Ground-state bootstrap of a soft mode with three components

On the whole of ℝ³, with ħ = 1, H = ½(p_x² + p_y² + p_z²) + V and
  V = −2(x² + y² + z²) + (x² + y² + z²)² + (x²y² + x²z² + y²z²) + 0.25(x² + y² + z²)³.
Bound the ground energy E₀ on both sides.

Bounds, including derived ones, are rounded outwards (lower ones down, upper ones up). Widths and growth factors come from the printed numbers, and keep two significant digits.

Expanded, V = 0.25x⁶ + 0.75x⁴y² + 0.75x⁴z² + 0.75x²y⁴ + 1.5x²y²z² + 0.75x²z⁴ + 0.25y⁶ + 0.75y⁴z² + 0.75y²z⁴ + 0.25z⁶ + x⁴ + 3x²y² + 3x²z² + y⁴ + 3y²z² + z⁴ − 2x² − 2y² − 2z². The ground state is invariant under z → −z, y → −y, x → −x, (y, z) → (z, y) and (x, y) → (y, x). The partial derivatives of V are
  V_x = 1.5x⁵ + 3x³y² + 3x³z² + 1.5xy⁴ + 3xy²z² + 1.5xz⁴ + 4x³ + 6xy² + 6xz² − 4x
  V_y = 1.5x⁴y + 3x²y³ + 3x²yz² + 1.5y⁵ + 3y³z² + 1.5yz⁴ + 6x²y + 4y³ + 6yz² − 4y
  V_z = 1.5x⁴z + 3x²y²z + 3x²z³ + 1.5y⁴z + 3y²z³ + 1.5z⁵ + 6x²z + 6y²z + 4z³ − 4z
Stationarity, ⟨[H, O]⟩ = 0, gives
  O = xp_x: ⟨p_x²⟩ = 1.5⟨x⁶⟩ + 3⟨x⁴y²⟩ + 3⟨x⁴z²⟩ + 1.5⟨x²y⁴⟩ + 3⟨x²y²z²⟩ + 1.5⟨x²z⁴⟩ + 4⟨x⁴⟩ + 6⟨x²y²⟩ + 6⟨x²z²⟩ − 4⟨x²⟩
So E₀ = ⟨ε⟩, with ε = x⁶ + 3x⁴y² + 3x⁴z² + 3x²y⁴ + 6x²y²z² + 3x²z⁴ + y⁶ + 3y⁴z² + 3y²z⁴ + z⁶ + 3x⁴ + 9x²y² + 9x²z² + 3y⁴ + 9y²z² + 3z⁴ − 4x² − 4y² − 4z².

Every state has ⟨O†O⟩ ≥ 0, and the ground state also has ⟨O†[H, O]⟩ ≥ 0, as O cannot lower its energy. For O = ∂_x + W, with a polynomial W, these are ⟨P⟩ ≥ 0 and ⟨N⟩ ≥ 0, where
  P = xV_x + W² − W_x, N = ½V_xx − 2WV_x + 0.5|∇W|², and likewise in the other variables.

From below:
  O = ∂_x + 1.1x + 0.5x³ + 0.8xy² + 0.8xz²: P₁ = 1.75x⁶ + 3.8x⁴y² + 3.8x⁴z² + 2.14x²y⁴ + 4.28x²y²z² + 2.14x²z⁴ + 5.1x⁴ + 7.76x²y² + 7.76x²z² − 4.29x² − 0.8y² − 0.8z² − 1.1
  O = ∂_y + 1.1y + 0.8x²y + 0.5y³ + 0.8yz²: P₂ = 2.14x⁴y² + 3.8x²y⁴ + 4.28x²y²z² + 1.75y⁶ + 3.8y⁴z² + 2.14y²z⁴ + 7.76x²y² + 5.1y⁴ + 7.76y²z² − 0.8x² − 4.29y² − 0.8z² − 1.1
  O = ∂_z + 1.1z + 0.8x²z + 0.8y²z + 0.5z³: P₃ = 2.14x⁴z² + 4.28x²y²z² + 3.8x²z⁴ + 2.14y⁴z² + 3.8y²z⁴ + 1.75z⁶ + 7.76x²z² + 7.76y²z² + 5.1z⁴ − 0.8x² − 0.8y² − 4.29z² − 1.1
  ε − 0.5P₁ − 0.5P₂ − 0.5P₃ = 0.125x⁶ + 0.03x⁴y² + 0.03x⁴z² + 0.03x²y⁴ − 0.42x²y²z² + 0.03x²z⁴ + 0.125y⁶ + 0.03y⁴z² + 0.03y²z⁴ + 0.125z⁶ + 0.45x⁴ + 1.24x²y² + 1.24x²z² + 0.45y⁴ + 1.24y²z² + 0.45z⁴ − 1.055x² − 1.055y² − 1.055z² + 1.65
This equals 1.13 + Σ vᵀGv, where the positive pivots of G's Gaussian elimination show that it is a sum of squares:
  v = (z², y², x², 1), G = [0.592, 0.588, 0.588, −0.548; 0.588, 0.592, 0.588, −0.548; 0.588, 0.588, 0.592, −0.548; −0.548, −0.548, −0.548, 0.52], pivots ≈ 0.59, 0.0080, 0.0060, 0.010
  v = (xz², xy², x³, x), G = [0.088, −0.07, −0.029, 0.016; −0.07, 0.088, −0.029, 0.016; −0.029, −0.029, 0.125, −0.071; 0.016, 0.016, −0.071, 0.041], pivots ≈ 0.088, 0.032, 0.032, 5.7×10⁻⁴
  v = (yz², y³, x²y, y), G = [0.088, −0.029, −0.07, 0.016; −0.029, 0.125, −0.029, −0.071; −0.07, −0.029, 0.088, 0.016; 0.016, −0.071, 0.016, 0.041], pivots ≈ 0.088, 0.12, 0.0088, 5.7×10⁻⁴
  v = (z³, y²z, x²z, z), G = [0.125, −0.029, −0.029, −0.071; −0.029, 0.088, −0.07, 0.016; −0.029, −0.07, 0.088, 0.016; −0.071, 0.016, 0.016, 0.041], pivots ≈ 0.13, 0.081, 0.0088, 5.7×10⁻⁴
Hence E₀ ≥ 1.13.

From above:
  O = ∂_x + 3.6x: N₄ = −10.8x⁶ − 21.6x⁴y² − 21.6x⁴z² − 10.8x²y⁴ − 21.6x²y²z² − 10.8x²z⁴ − 25.05x⁴ − 38.7x²y² − 38.7x²z² + 0.75y⁴ + 1.5y²z² + 0.75z⁴ + 34.8x² + 3y² + 3z² + 4.48
  O = ∂_y + 3.6y: N₅ = −10.8x⁴y² − 21.6x²y⁴ − 21.6x²y²z² − 10.8y⁶ − 21.6y⁴z² − 10.8y²z⁴ + 0.75x⁴ − 38.7x²y² + 1.5x²z² − 25.05y⁴ − 38.7y²z² + 0.75z⁴ + 3x² + 34.8y² + 3z² + 4.48
  O = ∂_z + 3.6z: N₆ = −10.8x⁴z² − 21.6x²y²z² − 21.6x²z⁴ − 10.8y⁴z² − 21.6y²z⁴ − 10.8z⁶ + 0.75x⁴ + 1.5x²y² − 38.7x²z² + 0.75y⁴ − 38.7y²z² − 25.05z⁴ + 3x² + 3y² + 34.8z² + 4.48
  −ε − 0.12N₄ − 0.12N₅ − 0.12N₆ = 0.296x⁶ + 0.888x⁴y² + 0.888x⁴z² + 0.888x²y⁴ + 1.776x²y²z² + 0.888x²z⁴ + 0.296y⁶ + 0.888y⁴z² + 0.888y²z⁴ + 0.296z⁶ − 0.174x⁴ + 0.108x²y² + 0.108x²z² − 0.174y⁴ + 0.108y²z² − 0.174z⁴ − 0.896x² − 0.896y² − 0.896z² − 1.6128
This equals −2.5 + Σ vᵀGv:
  v = (z², y², x², 1), G = [0.59, 0.559, 0.589, −0.7005; 0.559, 0.536, 0.559, −0.666; 0.589, 0.559, 0.596, −0.702; −0.7005, −0.666, −0.702, 0.8872], pivots ≈ 0.59, 0.0064, 0.0079, 0.054
  v = (x³, x), G = [0.296, −0.385; −0.385, 0.508], pivots ≈ 0.30, 0.0072
  v = (y³, x²y + yz², y), G = [0.296, 0.444, −0.355; 0.444, 0.888, −0.505; −0.355, −0.505, 0.436], pivots ≈ 0.30, 0.22, 0.0068
  v = (z³, x²z, z), G = [0.296, 0.444, −0.382; 0.444, 0.888, −0.535; −0.382, −0.535, 0.505], pivots ≈ 0.30, 0.22, 0.0055
Hence E₀ ≤ 2.5.

Give weight 1 to x, y and z and weight 3 to each momentum. Both conditions, for all O up to a total weight, and stationarity, for products of two such O, form a semidefinite program in the moments. Its least and greatest ⟨H⟩ bound E₀, and its duals are checked exactly. The width between the bounds is relative to the zero-point energy, E₀ − min V ≈ 2.21.

constraints | free moments | lower | upper | width | seconds
⟨V⟩ with position moments only | 6 | −0.8331 | none | — | 0.05
weight 3, without ⟨O†[H, O]⟩ ≥ 0 | 6 | 1.14 | none | — | 0.09
weight 3 (23 operators) | 8 | 1.14 | 2.25 | 0.50 | 0.1
weight 4 (47 operators) | 16 | 1.3681 | 1.436 | 0.031 | 0.3
weight 5 (86 operators) | 26 | 1.37452 | 1.3777 | 0.0014 | 0.5
weight 6 (150 operators) | 40 | 1.3750293 | 1.37516 | 5.9×10⁻⁵ | 1
weight 7 (249 operators) | 61 | 1.37503606 | 1.37503609 | 1.4×10⁻⁸ | 3

Trial states give E₀ ≤ 1.445 (Hartree product) and E₀ ≤ 1.37503610 (24 oscillator states a variable). The bootstrap's upper bound passes the first at weight 4.

With constraints left out at weight 5, each bound's distance from the opposite end of the best interval, [1.37503606, 1.37503609], grows by the factor in brackets:

restriction | lower | upper
momenta appear in no product | 1.3679 (×14) | 2.04 (×250)
no O above weight 3 mixes three variables | 1.3739 (×2.2) | 1.3833 (×3.1)
⟨O†O⟩ only without momenta | 0.38 (×1900) | 1.68 (×110)
⟨O†[H, O]⟩ ≥ 0 only to weight 4, stationarity kept | 1.3687 (×12) | 1.3789 (×1.5)
⟨O†O⟩ only to weight 4 | 1.3731 (×3.8) | 1.417 (×16)

The same constraints bound other means. The further columns are uncertified.

mean of | certified at weight 5 | a loose optimum at weight 3, without ⟨O†[H, O]⟩ ≥ 0 | Hartree product state
x² | [0.2583, 0.2599] | 0.3078 | 0.25
x²y² | [0.05799, 0.05841] | 0.025 | 0.061
x⁴ | [0.1796, 0.1810] | 0.2346 | 0.16
p_x² | [1.0277, 1.0298] | 1.04 | 1.04

The loose optimum has ⟨x⁴⟩/⟨x²⟩² = 2.48, while the true ratio is in [2.658, 2.713]. The covariance of x² and y² is in [−0.0096, −0.0083], so they are anticorrelated. O = x − 0.1x³ − 0.13xy² − 0.13xz² has zero mean, ⟨O[H, O]⟩ ≤ 0.376 and ⟨O²⟩ ≥ 0.1974, so E₁ − E₀ ≤ 1.905 (diagonalization gives 1.890).